Band bottom of a hexagonal array of antidots with space group P3₂21

A particle in the infinite continuum has H = −∇²/(4π²) + V. The cell is spanned by two unit vectors 120° apart and a perpendicular one of length 1.6. With centres in fractional coordinates, V = 4 in balls of radius 0.25 centred at (0.15, 1/2, 0), (0.35, 0.85, 1/3), (1/2, 0.15, 0), (1/2, 0.65, 2/3), (0.65, 1/2, 1/3) and (0.85, 0.35, 2/3); and V = 0 elsewhere. Bound its least energy E₀.

Bounds are rounded outwards (lower ones down, upper ones up), and each term in a sum's upper bound is rounded up. Percentage widths come from the printed numbers.

The balls fill f = 6×(4π/3)×0.25³/(1.6×√3/2) ≈ 0.2834 of the cell. So ⟨V⟩ ≈ 1.1336, its variance is σ² ≈ 3.2494, and 0 ≤ E₀ ≤ 1.134. Wave vectors are listed in the reciprocal basis, so exp(2πi G·r) is periodic for integers G = (h, j, l), and |G|² = (4/3)[h² + hj + j² + (75/256)l²]. The ground state is periodic, and every wave but the constant has kinetic energy t = |G|² ≥ 0.390625. Temple's bound fails, since 0.390625 doesn't exceed ⟨V⟩. Capping all those t at 0.390625 lowers H to 0.390625 + V minus 0.390625 times the projector on the constant. So E is a lower bound if 0.390625 + V − E is positive, with harmonic mean at least 0.390625. At E = 0.103 that mean is 1/(0.2834/4.287625 + 0.7166/0.287625) ≈ 0.3910.

The Fourier coefficients are V(G) = V f F S, where F = 3(sin x − x cos x)/x³ at x = 2π|G| × radius, and S is the mean of exp(−2πi G·r) over the centres. Let w sum |V(G)|² over a set of equivalent G, so that by Parseval the w total σ². Among the first shells, it vanishes for (0, 0, 1) and (0, 0, 2). Off the constant, H ≥ t, so by the Schur complement any E below 0.390625 with Σ w/(t − E) ≤ ⟨V⟩ − E is a lower bound. Try E = −0.046, with F and w calculated from unrounded values:

G | count | t | x | F | S | w | w/(t + 0.046) ≤
(1, 0, 0) | 6 | 4/3 | 1.81 | 0.707 | −0.333 | 0.4287 | 0.3109
(1, 0, 1) | 6 | 331/192 | 2.06 | 0.634 | −0.053 − 0.092i | 0.0351 | 0.0199
(0, 1, 1) | 6 | 331/192 | 2.06 | 0.634 | 0.180 − 0.312i | 0.4039 | 0.2282
(1, 0, 2) | 6 | 139/48 | 2.67 | 0.446 | 0.180 − 0.312i | 0.1992 | 0.0678
(0, 1, 2) | 6 | 139/48 | 2.67 | 0.446 | −0.053 − 0.092i | 0.0173 | 0.0059
(0, 0, 3) | 2 | 225/64 | 2.95 | 0.362 | 1 | 0.3370 | 0.0947

The remaining 1.8282, or 56% of σ², has t ≥ 4 and adds at most 0.4519. The total, 1.1793, is under ⟨V⟩ − E ≥ 1.1796, so E₀ ≥ −0.046, which is worse than 0.103, and even than min V.

Now keep all waves below t = Λ, and write [g] for a function's matrix in them. Schur's bound subtracts ([V²] − [V]²)/(Λ − E) from [V]. Capping the kinetic energy at Λ replaces [V] by [1/(Λ + V − E)]⁻¹ − Λ + E, since a positive g is at least [1/g]⁻¹. Either way, E is a lower bound if t plus that matrix has no eigenvalue below E.

waves | Λ | Ritz (upper) | Schur | capped | width/(⟨V⟩ − E₀) | time
1 | 0.391 | 1.14 | −1.08 | 0.10 | 179% | 5 ms
23 | 2.90 | 0.65 | 0.19 | 0.44 | 36% | 10 ms
43 | 4.39 | 0.588 | 0.420 | 0.487 | 17% | 11 ms
135 | 8.85 | 0.569 | 0.503 | 0.522 | 8.1% | 62 ms
391 | 52/3 | 0.554 | 0.536 | 0.538 | 2.7% | 1.1 s
989 | 31.1 | 0.5511 | 0.5439 | 0.5444 | 1.2% | 12 s

So 0.5444 ≤ E₀ ≤ 0.5511. The table's percentages take ⟨V⟩ − E₀ as 0.5825. From 135 waves on, the width falls about as Λ^−1.6. The Ritz state has kinetic energy 0.31, and 6.1% of its weight in the balls, which fill 28%.

Second-order perturbation theory has Σw/t ≈ 0.3215 + 0.0204 + 0.2343 + 0.0688 + 0.0060 + 0.0959, plus at most 0.4571. Its energy, in [−0.071, 0.387], is provably too low.

At other strengths:

V scaled by | ⟨V⟩ | capped, one wave | E₀ from 391 waves
−1 | −1.134 | −3.729 | [−2.195, −2.151]
0.25 | 0.283 | 0.084 | [0.2285, 0.2305]
1 | 1.134 | 0.103 | [0.538, 0.554]
4 | 4.534 | 0.108 | [0.780, 0.836]